Which solvable potential comes closest to the exponential well?

In the continuum in three dimensions, H = −∇² + V(r) (ħ = 1, mass ½), with V(r) = −60e^(−r). With n radial nodes, bound the levels (n = 0, ℓ = 3), (n = 1, ℓ = 2), (n = 0, ℓ = 4) and (n = 3, ℓ = 0) by pointwise comparison with solvable potentials. Errors, in brackets, are relative to the binding energy.

Bounds are rounded outwards (lower ones down, upper ones up). Errors and the gap come from the printed numbers.

Let U be V plus the centrifugal term. If U − W ≥ c everywhere, min–max puts each level above c plus W's level, and U − W ≤ c puts it below. Each c is proved in interval arithmetic, for rounded parameters. Only some of the forms tried are listed. On each side the last is the best, leaving aside any that barely improves on a simpler one. Errors are measured from the middle of the node count's interval.

For n = 0, ℓ = 3, U = −60e^(−r) + 12/r², and a validated node count gives −6.1195 < E < −6.1194.
- The Pöschl–Teller form, W = α²s(s − 1)/sinh²(αr) − α²b(b + 1) sech²(αr), has the level −α²(b − s − 2n)² if b > s + 2n. With α = 0.76, s = 3.56 and b = 6.4: W = 5.26401536/sinh²(0.76r) − 27.355136 sech²(0.76r) and U − W ≥ −1.5333, tightest at r ≈ 0.86 and 1.7. Adding −(0.76·2.84)² ≈ −4.6587 gives E ≥ −6.192 (1.2%).
- The oscillator form, W = s(s − 1)/r² + b²r², has the level b(4n + 2s + 1). With s = 4 and b = 2.31: W = 12/r² + 5.3361r² and U − W ≤ −25.254, tightest at r ≈ 1.4. Adding 2.31·9 ≈ 20.790 gives E ≤ −4.46 (27%).
- Pöschl–Teller, with α = 0.74, s = 4 and b = 7.29: W = 6.5712/sinh²(0.74r) − 33.09371316 sech²(0.74r) and U − W ≤ 0.214, tightest at r ≈ 1.2 and 6.3. Adding −(0.74·3.29)² ≈ −5.927 gives E ≤ −5.71 (6.7%).
- The Kratzer form, W = s(s − 1)/r² − b/r, has the level −b²/(2n + 2s)². With s = 5.36 and b = 45: W = 23.3696/r² − 45/r and U − W ≤ 11.5757, tightest at r ≈ 0.90 and 1.7. Adding −(45/10.72)² ≈ −17.6212 gives E ≤ −6.045 (1.2%).
- From above, the search found no gain from moving s away from 4 in the oscillator form.
The gap is 2.4%. This is how far the two best curves lie from U:
r | 0.68 | 0.97 | 1.4 | 1.8 | 2.4
probability inside r | 2% | 15% | 55% | 84% | 98%
Pöschl–Teller, below | 0.221 | 0.021 | 0.033 | 0.014 | 0.302
Kratzer, above | 0.384 | 0.013 | 0.029 | 0.003 | 0.243

For n = 1, ℓ = 2, U = −60e^(−r) + 6/r², and a validated node count gives −4.419 < E < −4.418.
- Pöschl–Teller, with α = 0.76, s = 2.61 and b = 6.86: W = 2.42713296/sinh²(0.76r) − 31.14396096 sech²(0.76r) and U − W ≥ −1.706, tightest at r ≈ 0.61 and 2.0. Adding −(0.76·2.25)² ≈ −2.9241 gives E ≥ −4.64 (5.0%).
- Pöschl–Teller, with α = 0.7, s = 3 and b = 7.66: W = 2.94/sinh²(0.7r) − 32.504444 sech²(0.7r) and U − W ≤ 0.098, tightest at r ≈ 1.4 and 7.5. Adding −(0.7·2.66)² ≈ −3.467 gives E ≤ −3.36 (24%).
- Kratzer, with s = 4.4 and b = 40.6: W = 14.96/r² − 40.6/r and U − W ≤ 9.957, tightest at r ≈ 0.66 and 2.2. Adding −(40.6/10.8)² ≈ −14.132 gives E ≤ −4.17 (5.6%).

For n = 0, ℓ = 4, U = −60e^(−r) + 20/r², and a validated node count gives −2.0424 < E < −2.0423.
- Pöschl–Teller, with α = 0.7, s = 4.46 and b = 6.51: W = 7.561484/sinh²(0.7r) − 23.956149 sech²(0.7r) and U − W ≥ −0.0271, tightest at r ≈ 2.0. Adding −(0.7·2.05)² ≈ −2.0592 gives E ≥ −2.087 (2.2%).
- Pöschl–Teller, with α = 0.71, s = 5 and b = 7.14: W = 10.082/sinh²(0.71r) − 29.29809036 sech²(0.71r) and U − W ≤ 0.462, tightest at r ≈ 1.6 and 4.9. Adding −(0.71·2.14)² ≈ −2.309 gives E ≤ −1.84 (9.9%).
- Kratzer, with s = 6.06 and b = 43.8: W = 30.6636/r² − 43.8/r and U − W ≤ 11.13, tightest at r ≈ 0.82 and 1.9. Adding −(43.8/12.12)² ≈ −13.05999 gives E ≤ −1.92 (6.0%).
- The Eckart form, W = s(s − 1)α²/sinh²(αr) − bα coth(αr), has the level −b²/(2n + 2s)² − α²(n + s)² if b > 2α(n + s)². With α = 0.39, s = 6.73 and b = 61.1: W = 5.86541709/sinh²(0.39r) − 23.829 coth(0.39r) and U − W ≤ 25.4912, tightest at r ≈ 1.2 and 2.2. Adding −(61.1/13.46)² − 2.6247² ≈ −27.4950 gives E ≤ −2.003 (1.9%).

For n = 3, ℓ = 0, U = −60e^(−r), and a validated node count gives −1.543 < E < −1.542.
- Pöschl–Teller, with α = 0.79, s = 0.84 and b = 8.04: W = −0.08387904/sinh²(0.79r) − 45.36058656 sech²(0.79r) and U − W ≥ −1.569, tightest at r ≈ 0.19 and 2.6. Adding −(0.79·1.2)² ≈ −0.899 gives E ≥ −2.47 (60%).
- Pöschl–Teller, with α = 0.62, s = 1 and b = 8.1: W = −28.334124 sech²(0.62r) and U − W ≤ 0.002, tightest at r ≈ 1.8 and ∞. Adding −(0.62·1.1)² ≈ −0.465 gives E ≤ −0.46 (70%).
- Kratzer, with s = 2.5 and b = 27.5: W = 3.75/r² − 27.5/r and U − W ≤ 5.782, tightest at r ≈ 0.33 and 3.2. Adding −(27.5/11)² ≈ −6.250 gives E ≤ −0.46 (70%).

By these comparisons, the step from (n = 0, ℓ = 3) up to (n = 1, ℓ = 2) is between 1.40 and 2.03, which proves their order.